Charge transfer with three strictly correlated electrons on 9 sites of a face-centred cubic lattice

A finite lattice model has three electrons, at most one per site. With coordinates in units of 1/√2, the sites are A (2,2,0), B (1,2,1), C (0,3,1), D (2,0,2), E (1,1,2), F (0,2,2), G (2,2,2), H (0,4,2), J (2,3,3). The Coulomb pair energy 60/r is rounded to w = 60, 42, 35, 30, 27, 24, 23, 19 at squared distances r² = 1, 2, 3, 4, 5, 6, 7, 10. For 0 ≤ x ≤ 0.9 the mean occupations are ρ = A 0.2, B 0.1 + x, C 0.1, D 1 − x, E 0.3, F 0.2, G 0.9 − x, H x, J 0.2. A plan is a mixture of configurations (lists of occupied sites) with these means, and V(x) is the least mean repulsion of any plan.

The pair energies are
   B  C  D  E  F  G  H  J
A 60 35 30 35 30 42 24 27
B    60 35 60 60 60 35 35
C       23 35 60 35 60 30
D          60 30 42 19 27
E             60 60 27 35
F                42 42 35
G                   30 60
H                      35

Lower bounds. For a potential u on the sites, let c be the least of repulsion minus summed u over the 84 configurations. Averaging over a plan gives V(x) ≥ c + Σ u_i ρ_i(x), a line of slope u_B + u_H − u_D − u_G. Each u below is optimal at the stated x, and a configuration that attains c is in brackets.
1. At x = 0, u = (23, 46, 9, 48, 71, 23, 78, 0, 38) has c = 114 − 149 = −35 (ADG) and Σuρ = 161.8 − 80x, so V ≥ 126.8 − 80x.
2. At x = 0.9, u = (30, 71, 43, 0, 33, 48, 36, 23, 16) has c = 119 − 124 = −5 (ABH) and Σuρ = 72.5 + 58x, so V ≥ 67.5 + 58x.
3. Lines 1 and 2 cross at x ≈ 0.43, where u = (17, 53, 13, 17, 50, 30, 48, 0, 8) has c = 86 − 67 = 19 (AEH) and Σuρ = 92.8 − 12x, so V ≥ 111.8 − 12x.
4. Lines 1 and 3 cross at x ≈ 0.22, where u = (20, 46, 9, 39, 65, 23, 51, 0, 11) has c = 125 − 124 = 1 (ADE) and Σuρ = 120.7 − 44x, so V ≥ 121.7 − 44x.
5. Lines 2 and 3 cross at x ≈ 0.63, where u = (19, 57, 27, 0, 33, 33, 36, 6, 14) has c = 105 − 79 = 26 (ACE) and Σuρ = 63.9 + 27x, so V ≥ 89.9 + 27x.
6. Lines 1 and 4 cross at x ≈ 0.14, where u = (23, 46, 9, 48, 71, 23, 60, 0, 20) has c = 125 − 142 = −17 (ADE) and Σuρ = 142 − 62x, so V ≥ 125 − 62x.
7. Lines 3 and 4 cross at x ≈ 0.31, where u = (17, 50, 13, 17, 47, 27, 48, 0, 8) has c = 86 − 64 = 22 (AEH) and Σuρ = 91 − 15x, so V ≥ 113 − 15x.
8. Lines 3 and 5 cross at x ≈ 0.56, where u = (7, 43, 13, 2, 35, 25, 38, 0, 8) has c = 86 − 42 = 44 (AEH) and Σuρ = 60.3 + 3x, so V ≥ 104.3 + 3x.
9. Lines 2 and 5 cross at x ≈ 0.72, where u = (30, 68, 40, 0, 33, 45, 36, 19, 15) has c = 119 − 117 = 2 (ABH) and Σuρ = 71.1 + 51x, so V ≥ 73.1 + 51x.
10. Lines 4 and 6 cross at x ≈ 0.18, where u = (20, 46, 9, 45, 71, 23, 57, 0, 17) has c = 125 − 136 = −11 (ADE) and Σuρ = 135.1 − 56x, so V ≥ 124.1 − 56x.

Upper bounds. At both ends, and wherever the highest line changes, a plan attains it:
x = 0: 0.2 ADG + 0.2 DEG + 0.2 DFG + 0.1 BDG + 0.1 CDG + 0.1 DEJ + 0.1 DGJ costs 0.2·114 + 0.2·162 + 0.2·114 + 0.1·137 + 0.1·100 + 0.1·122 + 0.1·129 = 126.8.
Lines 1 and 6, x = 1.8/18 = 0.1: 0.2 BDG + 0.2 DEJ + 0.2 DFG + 0.1 ADG + 0.1 AEG + 0.1 CDG + 0.1 DGH costs 0.2·137 + 0.2·122 + 0.2·114 + 0.1·114 + 0.1·137 + 0.1·100 + 0.1·91 = 118.8.
Lines 6 and 10, x = 0.9/6 = 0.15: 0.25 BDG + 0.2 DFG + 0.15 DGH + 0.1 AEJ + 0.1 CDG + 0.1 DEJ + 0.05 ADE + 0.05 AEG costs 0.25·137 + 0.2·114 + 0.15·91 + 0.1·97 + 0.1·100 + 0.1·122 + 0.05·125 + 0.05·137 = 115.7.
Lines 10 and 4, x = 2.4/12 = 0.2: 0.2 BDG + 0.2 DFG + 0.1 ADE + 0.1 AEJ + 0.1 BDJ + 0.1 CDG + 0.1 DGH + 0.1 EGH costs 0.2·137 + 0.2·114 + 0.1·125 + 0.1·97 + 0.1·97 + 0.1·100 + 0.1·91 + 0.1·117 = 112.9.
Lines 4 and 7, x = 8.7/29 = 0.3: 0.2 AEH + 0.2 BDG + 0.2 BDJ + 0.2 DFG + 0.1 CDG + 0.1 EGH costs 0.2·86 + 0.2·137 + 0.2·97 + 0.2·114 + 0.1·100 + 0.1·117 = 108.5.
Lines 7 and 3, x = 1.2/3 = 0.4: 0.2 BDH + 0.2 BDJ + 0.1 AEH + 0.1 AFG + 0.1 BDG + 0.1 CEG + 0.1 DFG + 0.1 EGH costs 0.2·89 + 0.2·97 + 0.1·86 + 0.1·114 + 0.1·137 + 0.1·130 + 0.1·114 + 0.1·117 = 107.
Lines 3 and 8, x = 7.5/15 = 0.5: 0.3 BDH + 0.2 AFG + 0.2 BDJ + 0.1 BEH + 0.1 CEG + 0.1 EGH costs 0.3·89 + 0.2·114 + 0.2·97 + 0.1·122 + 0.1·130 + 0.1·117 = 105.8.
Lines 8 and 5, x = 14.4/24 = 0.6: 0.3 BDH + 0.2 AFG + 0.2 BEH + 0.1 BDJ + 0.1 BGH + 0.1 CEJ costs 0.3·89 + 0.2·114 + 0.2·122 + 0.1·97 + 0.1·125 + 0.1·100 = 106.1.
Lines 5 and 9, x = 16.8/24 = 0.7: 0.3 BDH + 0.2 BEH + 0.2 BGH + 0.1 ACE + 0.1 AFJ + 0.1 BFJ costs 0.3·89 + 0.2·122 + 0.2·125 + 0.1·105 + 0.1·92 + 0.1·130 = 108.8.
Lines 9 and 2, x = 5.6/7 = 0.8: 0.3 BEH + 0.2 BDH + 0.1 ABH + 0.1 AFH + 0.1 BCJ + 0.1 BFJ + 0.1 BGH costs 0.3·122 + 0.2·89 + 0.1·119 + 0.1·96 + 0.1·125 + 0.1·130 + 0.1·125 = 113.9.
x = 0.9: 0.3 BEH + 0.2 ABH + 0.2 BFH + 0.1 BCJ + 0.1 BDH + 0.1 BHJ costs 0.3·122 + 0.2·119 + 0.2·137 + 0.1·125 + 0.1·89 + 0.1·105 = 119.7.
Mixing neighbouring plans attains it in between, so V is exact throughout. Its greatest sag below its end-to-end chord is 17.06, and relative to that the largest gap was 83% with 2 lines, 17% with 3, 16% with 4, 5.4% with 5 to 7, 3.2% with 8 and 1.2% with 9.

At a kink two potentials are optimal, so their difference stops a combination of counts n from fluctuating:
x | slope | in every optimal plan
0.1 | −80 → −62 | n(GJ) = 1
0.15 | −62 → −56 | n(ADGJ) = 2
0.2 | −56 → −44 | n(DEGJ) = 2
0.3 | −44 → −15 | 7n(BCF) + 3n(H) − 15n(E) − 19n(D) = −12, and also n(DE) = 1
0.4 | −15 → −12 | n(BEF) = 1
0.5 | −12 → 3 | 2n(CHJ) + n(F) − n(DE) = 1, and also n(DEF) = 1
0.6 | 3 → 27 | 8n(BC) + 7n(A) + 5n(F) + 4n(HJ) = 12, and also n(ABC) = 1
0.7 | 27 → 51 | 13n(CH) + 12n(F) + 11n(AB) + n(J) = 24, and also n(AB) = 1
0.8 | 51 → 58 | 4n(H) + 3n(BCF) + n(J) = 7, and also n(HJ) = 1
For any bias b between −44 and −15, V(x) − bx is least at x = 0.3.